The least kinetic energy at given moments

(a) A state of a particle on the line has ⟨t⟩ = 4/7, ⟨t²⟩ = 17/35, ⟨t³⟩ = 12/35 and ⟨t⁴⟩ = 81/245, where t = tanh x. Bound the least possible value T of ‖∇ψ‖² for such a state, with ‖ψ‖ = 1.
(b) As in (a), with ⟨t⟩ = 4/9, ⟨t²⟩ = 19/63, ⟨t³⟩ = 4/21 and ⟨t⁴⟩ = 29/189.
(c) As in (a), with ⟨t⟩ = 4/11, ⟨t²⟩ = 7/33, ⟨t³⟩ = 4/33 and ⟨t⁴⟩ = 31/363.

Bounds are rounded outwards (lower ones down, upper ones up). Gaps and percentages come from the rounded numbers as printed.

(a) Every real W(x) gives T ≥ ⟨W′ − W²⟩. For W = ΣaᵢWᵢ that is a·b − a·Ma, with bᵢ = ⟨Wᵢ′⟩ and Mᵢⱼ = ⟨WᵢWⱼ⟩, and it is largest at Ma = b/2.

Take W₁ = 1:
  b₁ = 0
  M₁₁ = 1
That gains nothing.

Add W₂ = t:
  b₂ = ⟨−t² + 1⟩ = −17/35 + 1 = 18/35
  M₁₂ = ⟨t⟩ = 4/7
  M₂₂ = ⟨t²⟩ = 17/35
The best field is W = 21t/13 − 12/13, so T ≥ ((21/13)·(18/35))/2 = 27/65 > 0.415.

Add W₃ = t²:
  b₃ = ⟨−2t³ + 2t⟩ = −24/35 + 8/7 = 16/35
  M₁₃ = ⟨t²⟩ = 17/35
  M₂₃ = ⟨t³⟩ = 12/35
  M₃₃ = ⟨t⁴⟩ = 81/245
The best field is W = 1470t²/811 + 707t/811 − 1118/811, so T ≥ ((707/811)·(18/35) + (1470/811)·(16/35))/2 = 2589/4055 > 0.638.

The given moments are those of ψ = (1 + 2t)φ with φ = sech x, as follows from (n + 2)⟨tⁿ⁺¹⟩ = n⟨tⁿ⁻¹⟩ under φ². In those averages
  norm = ⟨4t² + 4t + 1⟩ = 4/3 + 1 = 7/3
  kinetic = ⟨16t⁴ + 8t³ − 15t² − 4t + 4⟩ = 16/5 − 5 + 4 = 11/5
so T ≤ (11/5)/(7/3) = 33/35 < 0.943.

So 0.638 ≤ T ≤ 0.943, a gap of 32% of the upper bound. The successive lower bounds 0.415 and 0.638 reach 44% and 68% of it.

(b) Take W₁ = 1:
  b₁ = 0
  M₁₁ = 1
That gains nothing.

Add W₂ = t:
  b₂ = ⟨−t² + 1⟩ = −19/63 + 1 = 44/63
  M₁₂ = ⟨t⟩ = 4/9
  M₂₂ = ⟨t²⟩ = 19/63
The best field is W = 198t/59 − 88/59, so T ≥ ((198/59)·(44/63))/2 = 484/413 > 1.17.

Add W₃ = t²:
  b₃ = ⟨−2t³ + 2t⟩ = −8/21 + 8/9 = 32/63
  M₁₃ = ⟨t²⟩ = 19/63
  M₂₃ = ⟨t³⟩ = 4/21
  M₃₃ = ⟨t⁴⟩ = 29/189
The best field is W = 630t²/311 + 702t/311 − 502/311, so T ≥ ((702/311)·(44/63) + (630/311)·(32/63))/2 = 2836/2177 > 1.30.

The given moments are those of ψ = (1 + 2t)φ with φ = sech²x, as follows from (n + 4)⟨tⁿ⁺¹⟩ = n⟨tⁿ⁻¹⟩ under φ². In those averages
  norm = ⟨4t² + 4t + 1⟩ = 4/5 + 1 = 9/5
  kinetic = ⟨36t⁴ + 24t³ − 20t² − 8t + 4⟩ = 108/35 − 4 + 4 = 108/35
so T ≤ (108/35)/(9/5) = 12/7 < 1.72.

So 1.30 ≤ T ≤ 1.72, a gap of 24% of the upper bound. The successive lower bounds 1.17 and 1.30 reach 68% and 76% of it.

(c) Take W₁ = 1:
  b₁ = 0
  M₁₁ = 1
That gains nothing.

Add W₂ = t:
  b₂ = ⟨−t² + 1⟩ = −7/33 + 1 = 26/33
  M₁₂ = ⟨t⟩ = 4/11
  M₂₂ = ⟨t²⟩ = 7/33
The best field is W = 143t/29 − 52/29, so T ≥ ((143/29)·(26/33))/2 = 169/87 > 1.94.

Add W₃ = t²:
  b₃ = ⟨−2t³ + 2t⟩ = −8/33 + 8/11 = 16/33
  M₁₃ = ⟨t²⟩ = 7/33
  M₂₃ = ⟨t³⟩ = 4/33
  M₃₃ = ⟨t⁴⟩ = 31/363
The best field is W = 198t²/127 + 517t/127 − 230/127, so T ≥ ((517/127)·(26/33) + (198/127)·(16/33))/2 = 755/381 > 1.98.

The given moments are those of ψ = (1 + 2t)φ with φ = sech³x, as follows from (n + 6)⟨tⁿ⁺¹⟩ = n⟨tⁿ⁻¹⟩ under φ². In those averages
  norm = ⟨4t² + 4t + 1⟩ = 4/7 + 1 = 11/7
  kinetic = ⟨64t⁴ + 48t³ − 23t² − 12t + 4⟩ = 64/21 − 23/7 + 4 = 79/21
so T ≤ (79/21)/(11/7) = 79/33 < 2.40.

So 1.98 ≤ T ≤ 2.40, a gap of 18% of the upper bound. The successive lower bounds 1.94 and 1.98 reach 81% and 82% of it.